The ground-state spin of Fe₁₁ as an elongated pentagonal pyramid

All 11 sites are Fe³⁺ (s = 5/2). H = Σ J Sᵢ·Sⱼ over 20 bonds (model values, cm⁻¹):
J = 50 on 1–2, 1–5, 1–6, 2–3, 2–7, 3–4, 3–8, 4–5, 4–9, 5–10, 6–7, 6–10, 7–8, 8–9, 9–10
J = 40 on 1–11, 2–11, 3–11, 4–11, 5–11
Without diagonalizing, which total spin from 1/2 to 55/2 has the least energy E(S)? M is the total Sᶻ.

Bounds are rounded outwards (lower ones down, upper ones up). Differences and the percentage come from the printed bounds.

Lieb–Mattis fails on the loop 1–2–11–1, with its 3 antiferromagnetic bonds. A best collinear state turns 2, 4, 5, 6, 8 down and frustrates 1–11, 3–11, 4–5, 9–10, for an energy −5937.5 + 2×1125 = −3687.5 and |M| = 5/2.

S(A) sums the spins on the sites A, and a ⊗ b → c gives the sizes of two spins and of their sum. In a coupled state Sᵢ acts as gᵢS(A) (projection theorem), with g = 1 at first. Joining A to B adds the energy K times the product S(A)·S(B), where K = Σ J gᵢgⱼ over the bonds between them:
  Align S(1,7,10) to 15/2: g = 1/3.
  Align S(2,5) to 5: g = 1/2.
  Align S(4,8) to 5: g = 1/2.
  S₃ with S(4,8), 5/2 ⊗ 5 → 5/2: product (8.75 − 8.75 − 30)/2 = −15, K = 2×50×(1/2) = 50, energy −750; g scales by (8.75 − 15)/8.75 = −5/7 and 12/7.
  S(3,4,8) with S₉, 5/2 ⊗ 5/2 → 1: product (2 − 8.75 − 8.75)/2 = −7.75, K = 2×50×(6/7) = 600/7, energy −4650/7; g scales by 1/2 and 1/2.
  S(1,7,10) with S₆, 15/2 ⊗ 5/2 → 5: product (30 − 63.75 − 8.75)/2 = −21.25, K = 3×50×(1/3) = 50, energy −1062.5; g scales by (63.75 − 21.25)/30 = 17/12 and −5/12.
  S(2,5) with S(3,4,8,9), 5 ⊗ 1 → 6: product (42 − 30 − 2)/2 = 5, K = 50×(−5/14)×(1/2) + 50×(3/7)×(1/2) = 25/14, energy 125/14; g scales by (30 + 5)/42 = 5/6 and 1/6.
  S(1,6,7,10) with S₁₁, 5 ⊗ 5/2 → 15/2: product (63.75 − 30 − 8.75)/2 = 12.5, K = 40×(17/36) = 170/9, energy 2125/9; g scales by (30 + 12.5)/63.75 = 2/3 and 1/3.
  S(1,6,7,10,11) with S(2,3,4,5,8,9), 15/2 ⊗ 6 → 3/2: product (3.75 − 63.75 − 42)/2 = −51, K = 4×50×(17/54)×(5/12) + 50×(1/14)×(17/54) + 50×(1/12)×(17/54) + 2×40×(1/3)×(5/12) + 40×(−5/84)×(1/3) + 40×(1/14)×(1/3) = 3355/84, energy −57035/28.
So min E ≤ −750 − 4650/7 − 1062.5 + 125/14 + 2125/9 − 57035/28 < −4268.7, with S = 3/2. A matrix-product state certifies E(1/2) ≤ −4780.2. Any sector with a lower bound above that is out.

Split H − 350M into solvable pieces, whose minima add up to a lower bound. M′ is a piece's own M:
  5 S₁·S₂ − 5M′ is least at 5/2 ⊗ 5/2 → 0: 5×(−8.75) − 5×0 = −43.75; likewise S₁·S₅, S₂·S₃, S₃·S₄ and S₄·S₅
  25 S₆·S₇ − 75M′ is least at 5/2 ⊗ 5/2 → 2: 25×(−5.75) − 75×2 = −293.75; likewise S₆·S₁₀, S₇·S₈, S₈·S₉ and S₉·S₁₀
  10 S(1,2,11)² − 70M′ is least at spin 5/2: 10×8.75 − 70×(5/2) = −87.5; likewise S(1,5,11)², S(2,3,11)², S(3,4,11)² and S(4,5,11)²
  25 S(1,7)·S(2,6) − 100M′ is least at 5 ⊗ 5 → 3: 25×(−24) − 100×3 = −900; likewise S(1,10)·S(5,6), S(2,8)·S(3,7), S(3,9)·S(4,8) and S(4,10)·S(5,9)
Bonds in several pieces get their full J: 25 + 20 + 5 = 50 on 1–2; 2×25 = 50 on 1–6, 6–7; 2×20 = 40 on 1–11 (and bonds equivalent by symmetry). The pieces' fields total 2×100 + 2×70 + 2×5 = 350 on 1…5; 2×100 + 2×75 = 350 on 6…10; 5×70 = 350 on 11. Subtract the squares' s(s+1) terms, 1312.5. The sum is −5×43.75 − 5×293.75 − 5×87.5 − 5×900 − 1312.5 = −7937.5, so at M = S, E(S) ≥ −7937.5 + 350S. That reaches −4780.2 at S ≈ 9.02, and excludes S ≥ 19/2.

A moment bound minimizes ⟨H⟩ requiring only ⟨O†O⟩ ≥ 0 for spin polynomials O of a given degree (at degree 3, scalars and vectors on connected sites), and that S² acts as S(S+1) in the moments used. Optimality adds two facts about a sector's lowest state: ⟨[H, Sᵢ·Sⱼ×Sₖ]⟩ = 0, and ⟨[O, [H, O]]⟩ ≥ 0 for O = Σ c Sᵢ·Sⱼ. Certified bounds on E(S) (costs are for S = 1/2), with a dash where one wasn't run:
S | multiplets | degree 1 (9 moments, <0.1 s) ≥ | degree 2 (189, 0.1 s) ≥ | + optimality (189, 0.3 s) ≥ | + degree 3 (1282, 2 s) ≥ | trial ≤
1/2 | 727,650 | −5885.8 | −4883.9 | −4859.2 | −4811.0 | −4780.2
3/2 | 1,394,855 | −5869.5 | −4868.1 | −4844.1 | −4797.2 | −4768.7
5/2 | 1,949,156 | −5823.7 | −4820.9 | −4797.3 | −4750.7 | –
7/2 | 2,352,680 | −5749.5 | −4741.0 | – | – | –
9/2 | 2,586,220 | −5647.0 | −4631.5 | – | – | –
11/2 | 2,650,165 | −5516.3 | −4493.2 | – | – | –
13/2 | 2,562,406 | −5357.2 | −4326.2 | – | – | –
15/2 | 2,353,890 | −5170.0 | −4130.3 | – | – | –
17/2 | 2,062,830 | −4954.5 | −3905.5 | – | – | –
The spins not listed are already excluded.

Degree 1 removes none; degree 2 removes S = 7/2 to 17/2; optimality removes none; degree 3 removes S = 5/2. E(1/2) is enclosed to 30.8 cm⁻¹ (0.64% of 4780.2). The bounds don't decide between S = 1/2 and 3/2. The trial energy for S = 3/2 is 11.5 cm⁻¹ above that for 1/2, and E(3/2) is enclosed to 28.5. The collinear 5/2 is ruled out.

Uncertified, symmetrized ⟨Sᵢ·Sⱼ⟩ at S = 1/2 in the last relaxation (trial state in brackets), for one bond of each symmetry class: −5.16 (−5.14) on 1–2, −7.05 (−7.00) on 1–6, −1.63 (−1.56) on 1–11, −5.74 (−5.72) on 6–7.